25 particles with the Gaussian core exp(−2r²) in a periodic 3D cell

25 identical classical particles lie in a periodic cell of volume 25, which is a 2 : 2 : 1 box. They and their images interact by v(r) = exp(−2r²). Enclose e₀, the least value of the energy per particle e.

Bounds are rounded outwards (lower ones down, upper ones up). Gaps come from the printed bounds.

The edges are 3.684, 3.684, 1.842, and the wave exp(2πik·x) with indices (n₁ n₂ n₃) has k² = q/13.572, where q = n₁² + n₂² + 4n₃². Take Ewald's split v = s + w with w = v and s = 0, as this Gaussian is wide, and let a hat denote the Fourier transform. Then e = b + ½ Σ s(r) + ½ Σ m ŵ(k). The first sum is over a particle's partners and images, averaged over particles, and the second over k ≠ 0, with m = |Σ exp(2πik·x)|²/625. The constant is b = [ŵ(0) − w(0)]/2 = 0.484351. Both sums are nonnegative, so e₀ ≥ 0.4843.

A Bravais lattice fits if its reciprocal basis has integer indices with determinant ±25. The best found are:
basis | q | first three r (partners) | ½ Σ m ŵ | e, at most
(1 −3 1) (4 −1 0) (2 3 1) | 14, 17, 17 | 1.013 (2), 1.105 (2), 1.115 (2) | 0.027708 | 0.51206
(3 −2 0) (3 2 −1) (1 −1 −2) | 13, 17, 18 | 1.032 (2), 1.065 (2), 1.095 (2) | 0.030798 | 0.51515
(0 3 −1) (3 1 1) (1 −1 −2) | 13, 14, 18 | 0.991 (2), 1.065 (2), 1.083 (2) | 0.0352 | 0.5196
(2 3 0) (3 −1 −1) (1 0 2) | 13, 14, 17 | 0.969 (2), 1.075 (2), 1.085 (2) | 0.0360 | 0.5204
The best of 304 numerical descents is lower by 0.00017. A particle's nearest partners average 0.24 at 0.93, 0.16 at 0.95, 0.16 at 0.97, 6.32 at 1.07–1.11, 0.64 at 1.13 and 1.2 at 1.17–1.19, and its verified energy gives e₀ ≤ 0.51189.

Following Delsarte and Yudin, move a function g(x) = Σ g_k cos(2πk·x)/25 from the first sum to the second. Both stay nonnegative if g lies below s summed over images and g_k ≥ −ŵ(k), and the bound rises by [g₀ − g(0)]/2. Linear programs find g, and Taylor bounds on boxes prove the inequality. Gaps are relative to the 0.0275 between b and the upper bound. Unused waves have g_k = 0, so their ½ Σ m ŵ is dropped, which is listed for the best trial on the same scale. The relaxed (dual) optimum can give an unused wave an impossible m ≤ −0.002, and the first with k² < 5.5 is named.
q up to | waves | lower bound | gap | dropped | violated | seconds
4 | 14 | no gain | – | 96% | m(2 2 1) = −0.034 | 0.07
9 | 70 | no gain | – | 92% | m(4 2 0) = −0.0069 | 0.08
16 | 124 | 0.4853 | 97% | 53% | m(1 0 2) = −0.0062 | 0.5
33 | 408 | 0.50691 | 18% | under 0.1% | m(3 3 2) = −0.11 | 0.9
49 | 730 | 0.50771 | 15% | under 0.1% | m(6 1 2) = −0.0088 | 2.7
66 | 1132 | 0.50776 | 15% | under 0.1% | m(8 2 0) = −0.11 | 3.0
So 0.50776 ≤ e₀ ≤ 0.51189.

Some waves of the best certificate, with m averaged over those related by symmetry (uncertified; 0 means zero within the solvers' tolerance):
indices | number | q | k | ŵ | ŵ + g_k | m, relaxed | m, trial
(1 0 0) | 4 | 1 | 0.271 | 1.37 | 1.24 | 0 | 0.0001
(1 1 0) | 4 | 2 | 0.384 | 0.951 | 0.844 | 0 | 6×10⁻⁶
(0 0 1) | 2 | 4 | 0.543 | 0.460 | 0.384 | 0 | 2×10⁻¹⁰
(2 0 0) | 4 | 4 | 0.543 | 0.460 | 0.385 | 0 | 0.00090
(2 1 1) | 16 | 9 | 0.814 | 0.0746 | 0.0422 | 0 | 9×10⁻⁷
(3 0 0) | 4 | 9 | 0.814 | 0.0746 | 0.0448 | 0 | 0.0064
(3 1 0) | 8 | 10 | 0.858 | 0.0519 | 0.0270 | 0 | 6×10⁻⁵
(2 2 1) | 8 | 12 | 0.940 | 0.0251 | 0.00691 | 0 | 9×10⁻⁵
(3 0 1) | 8 | 13 | 0.979 | 0.0174 | 0.0025 | 0 | 0.012
(3 2 0) | 8 | 13 | 0.979 | 0.0174 | 0.00306 | 0 | 6×10⁻⁸
(3 1 1) | 16 | 14 | 1.016 | 0.0121 | 0 | 0.0074 | 0.011
(0 0 2) | 2 | 16 | 1.086 | 0.00586 | 0 | 0.47 | 0.55
(4 0 0) | 4 | 16 | 1.086 | 0.00586 | 0 | 0.30 | 0.49
(1 0 2) | 8 | 17 | 1.119 | 0.00407 | 0.00052 | 0 | 0.048
(3 2 1) | 16 | 17 | 1.119 | 0.00407 | 0 | 0.37 | 0.39
(4 1 0) | 8 | 17 | 1.119 | 0.00407 | 0 | 0.048 | 8×10⁻⁸
(1 1 2) | 8 | 18 | 1.152 | 0.00283 | 0 | 0.13 | 0.040
(3 3 0) | 4 | 18 | 1.152 | 0.00283 | 0 | 0.074 | 3×10⁻¹¹
(2 0 2) | 8 | 20 | 1.214 | 0.00137 | 0.00024 | 0 | 0.024
(4 0 1) | 8 | 20 | 1.214 | 0.00137 | 0 | 0.11 | 0.020
(4 2 0) | 8 | 20 | 1.214 | 0.00137 | 0 | 0.0058 | 1×10⁻⁸
Over all waves, and from unrounded values, the trial's ½ Σ (ŵ + g_k) m is 59% of the gap, with 17% from (2 0 0), and its pairs' s − g is the rest.

The infinite bcc crystal has e = 0.50793. That lies within the enclosure, so no frustration is proved.